Ground-state bootstrap of an anharmonic well in a magnetic field

A spinless particle of unit mass and charge moves in ℝ², with ħ = 1, in a uniform field B = 2 across the plane. H = ½(p − A)² + V, with A = ½B(−y, x) and
  V = 0.25(x² + y²) + (x² + y²)² − 2x²y² + x.
Bound the ground energy E₀ on both sides.

Bounds, including those on V and trial energies, are rounded outwards (lower ones down, upper ones up). Widths and growth factors come from the printed numbers.

Expanded,
  H = 0.5p_x² + 0.5p_y² − xp_y + yp_x + x⁴ + y⁴ + 0.75x² + 0.75y² + x.
Means are averaged over the symmetry y → −y with complex conjugation. The equations of motion are
  i[H, x] = p_x + y
  i[H, y] = p_y − x
  i[H, p_x] = p_y − 4x³ − 1.5x − 1
  i[H, p_y] = −p_x − 4y³ − 1.5y
and stationarity gives
  O = y: ⟨p_y⟩ − ⟨x⟩ = 0
  O = p_x: ⟨p_y⟩ − 4⟨x³⟩ − 1.5⟨x⟩ − 1 = 0
  O = xy: ⟨xp_y⟩ + ⟨yp_x⟩ − ⟨x²⟩ + ⟨y²⟩ = 0
  O = xp_x: ⟨p_x²⟩ + ⟨xp_y⟩ + ⟨yp_x⟩ − 4⟨x⁴⟩ − 1.5⟨x²⟩ − ⟨x⟩ = 0
  O = yp_y: ⟨p_y²⟩ − ⟨xp_y⟩ − ⟨yp_x⟩ − 4⟨y⁴⟩ − 1.5⟨y²⟩ = 0
No operator lowers the ground energy, so ⟨O†[H, O]⟩ ≥ 0:
  O = x − iy: −⟨xp_y⟩ + ⟨yp_x⟩ + ⟨x²⟩ + ⟨y²⟩ + 1 ≥ 0
  O = p_x + ip_y: −⟨p_x²⟩ − ⟨p_y²⟩ + 4⟨x³p_y⟩ − 4⟨y³p_x⟩ + 1.5⟨xp_y⟩ − 1.5⟨yp_x⟩ + ⟨p_y⟩ + 6⟨x²⟩ + 6⟨y²⟩ + 1.5 ≥ 0
  O = p_x − ip_y: ⟨p_x²⟩ + ⟨p_y²⟩ − 4⟨x³p_y⟩ + 4⟨y³p_x⟩ − 1.5⟨xp_y⟩ + 1.5⟨yp_x⟩ − ⟨p_y⟩ + 6⟨x²⟩ + 6⟨y²⟩ + 1.5 ≥ 0
  O = p_x − ix: −⟨p_x²⟩ + ⟨xp_y⟩ − ⟨yp_x⟩ − 4⟨x⁴⟩ + 4.5⟨x²⟩ − ⟨x⟩ + 1.25 ≥ 0
  O = p_y − iy: −⟨p_y²⟩ + ⟨xp_y⟩ − ⟨yp_x⟩ − 4⟨y⁴⟩ + 4.5⟨y²⟩ + 1.25 ≥ 0

The lowest Landau level and V ≥ −0.384, which a sum of squares proves, give E₀ ≥ 0.616. With mixed moments, H equals 1.32 + v†Gv, where the positive pivots of G's Gaussian elimination show that it is a sum of squares:
  v = (p_y, ip_x, y², x², iy, x, 1), G = [0.5, −0.287, 0, 0, −0.826, −0.5, 0; −0.287, 0.5, 0, −0.269, 0.5, 0.776, 0.213; 0, 0, 1, 0, 0, 0, −0.311; 0, −0.269, 0, 1, −0.02, 0, −0.332; −0.826, 0.5, 0, −0.02, 1.372, 0.863, 0.016; −0.5, 0.776, 0, 0, 0.863, 1.414, 0.231; 0, 0.213, −0.311, −0.332, 0.016, 0.231, 0.282], pivots ≈ 0.50, 0.34, 1.0, 0.78, 0.0055, 0.0042, 0.017
So E₀ ≥ 1.32.

By themselves, squares O†O with O above weight 2 add nothing, since their leading terms can't cancel. They count in the rows that impose both ⟨O†O⟩ ≥ 0 and ⟨O†[H, O]⟩ ≥ 0. The weights are 1 for x and y and 2 for each momentum. The table has the least and greatest ⟨H⟩ that the constraints allow, for all O up to a weight, from exactly checked semidefinite duals. The width between them is relative to E₀ − min V ≈ 1.96.

constraints | free moments | lower | upper | width | seconds
squares only | 16 | 1.33 | none | — | 0.01
both, weight 2 | 13 | 1.33 | 2.10 | 0.39 | 0.02
both, weight 3 | 27 | 1.5753 | 1.601 | 0.013 | 0.06
both, weight 4 | 43 | 1.578232 | 1.57857 | 1.7×10⁻⁴ | 0.3
both, weight 5 | 70 | 1.57824921 | 1.57824973 | 2.7×10⁻⁷ | 2

A trial state with 46 oscillator states a mode gives E₀ ≤ 1.57824926. With constraints left out at weight 3, each bound's distance from the opposite end of the best interval, [1.57824921, 1.57824926], grows by the factor in brackets:

restriction | lower | upper
momenta appear in no product | 1.562 (×5.5) | 2.10 (×23)
no O above weight 2 mixes variables | 1.5733 (×1.7) | 1.604 (×1.1)
⟨O†[H, O]⟩ ≥ 0 only to weight 2, stationarity kept | 1.33 (×84) | 2.10 (×23)
⟨O†O⟩ only to weight 2 | 1.33 (×84) | 2.09 (×22)

With ⟨H⟩ at most the trial state's energy, the constraints bound other means, beside uncertified values.

mean of | certified at weight 3 | an optimum with squares only
L = xp_y − yp_x | [0.0916, 0.1000] | 0.067
x² + y² | [0.5620, 0.5695] | 0.64
x | [−0.3055, −0.2976] | −0.25
x² − y² | [0.065, 0.076] | 0.021
(x² + y²)² | [0.580, 0.594] | 0.48

The trial states (x + iy)ᵐ exp(−(x² + y²)/4v) have energies
  m = 0: 0.25/v + 1.5v + 6v² ≤ 1.748 at v = 0.24
  m = 1: 0.5/v − 1 + 3v + 18v² ≤ 2.804 at v = 0.22
At B = 0, weight 3 and a trial state put the ground energy in [1.3267, 1.3312], so the diamagnetic shift is in [0.24704, 0.25155]. In other fields, at weight 3:

B | E₀ | ⟨xp_y − yp_x⟩
1 | [1.391, 1.424] | [0.036, 0.062]
3 | [1.854, 1.874] | [0.153, 0.181]
4 | [2.201, 2.215] | [0.233, 0.261]